24 + 6 + 1 unequal charges on the sphere S² with the Yukawa repulsion exp(−2r)/r

31 classical particles lie on the unit sphere in ℝ³: 24 of kind A with charge q = 1, 6 of kind B with charge q = 3 and 1 of kind C with charge q = 10. A pair at chord distance r has the energy qq′ times exp(−2r)/r. Enclose the lowest total energy E₀.

Bounds are rounded outwards (lower ones down, upper ones up). Unless stated otherwise, gaps come from the printed bounds, and shares of the gap are rounded so that they add up.

Write exp(−2r)/r as f(t), with t = x·y = 1 − r²/2. The zonal polynomials of S² are P₁ = t, P₂ = (3t² − 1)/2, P₃ = (5t³ − 3t)/2, P₄ = (35t⁴ − 30t² + 3)/8, … By the addition theorem, Σ_ij z_i z_j P_k(t_ij) ≥ 0 for any weights z.

First take z = q. Then any h = Σ c_k P_k ≤ f with c₁, c₂, … ≥ 0 gives E₀ ≥ [2704c₀ − 178h(1)]/2, as Σq = 52 and Σq² = 178. That is the Delsarte–Yudin problem for M = 1352/89 ≈ 15.191 equal particles. If their low multipoles vanished, a particle's partners would have Σ t^j = M⟨t^j⟩ − 1, with the uniform average ⟨t^j⟩, that is −1, 4.0637, −1, 2.0382, −1, 1.1701, … The best h of degree m touches f at the nodes t of their Gauss or Radau rule, with weights w, and proves 89 Σ w f. The table uses the unrounded t and w.
m | t (w) | f(t) | lower bound
1 | −0.070 (14.19) | 0.03663 | 46.2
2 | −1 (3.49), 0.232 (10.7) | 0.009158, 0.06770 | 67.3
3 | −0.620 (6.84), 0.441 (7.35) | 0.01518, 0.1143 | 83.9
4 | −1 (1.45), −0.383 (6.85), 0.522 (5.89) | 0.009158, 0.02160, 0.1447 | 90.2
5 | −0.833 (3.18), −0.209 (5.85), 0.557 (5.16) | 0.01135, 0.02868, 0.1617 | 92.3

A single h touches f at the same t for all pairs, whatever their charges. Instead give pairs of the kinds a and b their own h_ab = c_ab + Σ G_k[a, b] P_k ≤ f. If the matrices G_k are positive semidefinite, each multipole term T_k = ½ Σ_ij q_i q_j G_k[a_i, a_j] P_k(t_ij) is nonnegative, and E is a constant plus Σ_pairs qq′(f − h_ab) + Σ T_k. A certificate of degree 3, checked in interval arithmetic, is
h_AA = 0.09448 + 0.2045 P₁ + 0.1638 P₂ + 0.103 P₃
h_AB = 0.09337 + 0.1835 P₁ + 0.139 P₂ + 0.0744 P₃
h_AC = 0.0822 + 0.136 P₁ + 0.0866 P₂ + 0.0317 P₃
h_BB = 0.0902 + 0.1648 P₁ + 0.118 P₂ + 0.0541 P₃
h_BC = 0.07733 + 0.1221 P₁ + 0.0735 P₂ + 0.023 P₃
The lone C has no pair of its own, and G_k[C, C] = 0.0905, 0.0458, 0.0098. The G_k pass an exact positivity test, with determinants 7.3×10⁻¹⁰, 9.0×10⁻¹¹, 5.4×10⁻¹⁰. The constant is qq′c_ab for each pair, less ½q² Σ_k G_k[a, a] for each particle:
E₀ ≥ 276 × 0.09448 + 432 × 0.09337 + 240 × 0.0822 + 135 × 0.0902 + 180 × 0.07733 − 12 × 0.4713 − 27 × 0.3369 − 50 × 0.1461 = 90.17982.

Semidefinite programs give the best certificates. The middle columns are the dual optimum's nearest shell with at least 0.05 partners, as t (partners), and are uncertified.
degree | A around A | A around B | A around C | B around B | B around C | lower bound | seconds
1 | 0.016 (23) | −0.023 (24) | −0.149 (24) | −0.064 (5) | −0.193 (6) | 47.1 | 0.06
2 | 0.348 (18.06) | 0.294 (18.29) | 0.119 (14.74) | 0.237 (3.24) | 0.051 (5.96) | 69.9 | 0.1
3 | 0.584 (12.7) | 0.516 (10.73) | 0.287 (13.41) | 0.442 (3.34) | 0.197 (3.26) | 90.2 | 0.1
6 | 0.795 (6.18) | 0.697 (4.62) | 0.463 (12.44) | 0.583 (3.15) | 0.296 (0.38) | 110.81 | 0.3
10 | 0.84 (3.17) | 0.738 (6.58) | 0.534 (9.37) | 0.598 (0.76) | −0.123 (3.36) | 114.415 | 0.5
16 | 0.84 (2.96) | 0.741 (6.98) | 0.539 (9.08) | 0.607 (0.23) | −0.099 (3.95) | 114.508 | 0.9
24 | 0.84 (2.95) | 0.741 (7) | 0.539 (9.07) | 0.605 (0.22) | −0.103 (4.05) | 114.510 | 1.9

The best of 800 numerical descents (point group C1) has its nearest pairs in these ranges (up to four in a row).
pairs | t (partners) | energy of all such pairs
A around A | 0.87 to 0.75 (3.33), 0.67 (0.08), 0.6 to 0.31 (4.33), 0.2 to −0.99 (15.25) | 34.126
A around B | 0.77 to 0.72 (5.83), 0.51 to 0.22 (5), 0.08 (0.17), 0.01 to −0.05 (2.33) | 48.217
A around C | 0.57 to 0.5 (9), 0.13 to 0.05 (5), −0.39 to −0.45 (3), −0.56 (1) | 17.854
B around B | 0.64 to 0.61 (1), 0.19 to 0.18 (1.67), −0.18 (0.33), −0.33 (0.33) | 9.334
B around C | −0.02 (1), −0.1 (3), −0.54 (1), −0.84 (1) | 5.187
So 114.510 ≤ E₀ ≤ 114.718. Relative to the upper bound, the gap is 20% with a single h of degree 5, and with matrices 59% at degree 1, 39% at 2, 21% at 3, 3.4% at 6, 0.26% at 10, 0.18% at 16 and 0.18% at 24.

From unrounded values, the last gap comes from f − h on AA pairs (23%), f − h on AB pairs (14%), T₁₀ (7%), T₂ (7%) and other terms, each no larger (49% in all). In the degree-24 certificate, the top eigenvectors of G₁, G₂, …, times the charges, weight a C 5.56, 4.08, 2.43, 0.87, −0.38, −1.17, −1.38, −0.98 times as much as an A, against the charge ratio 10.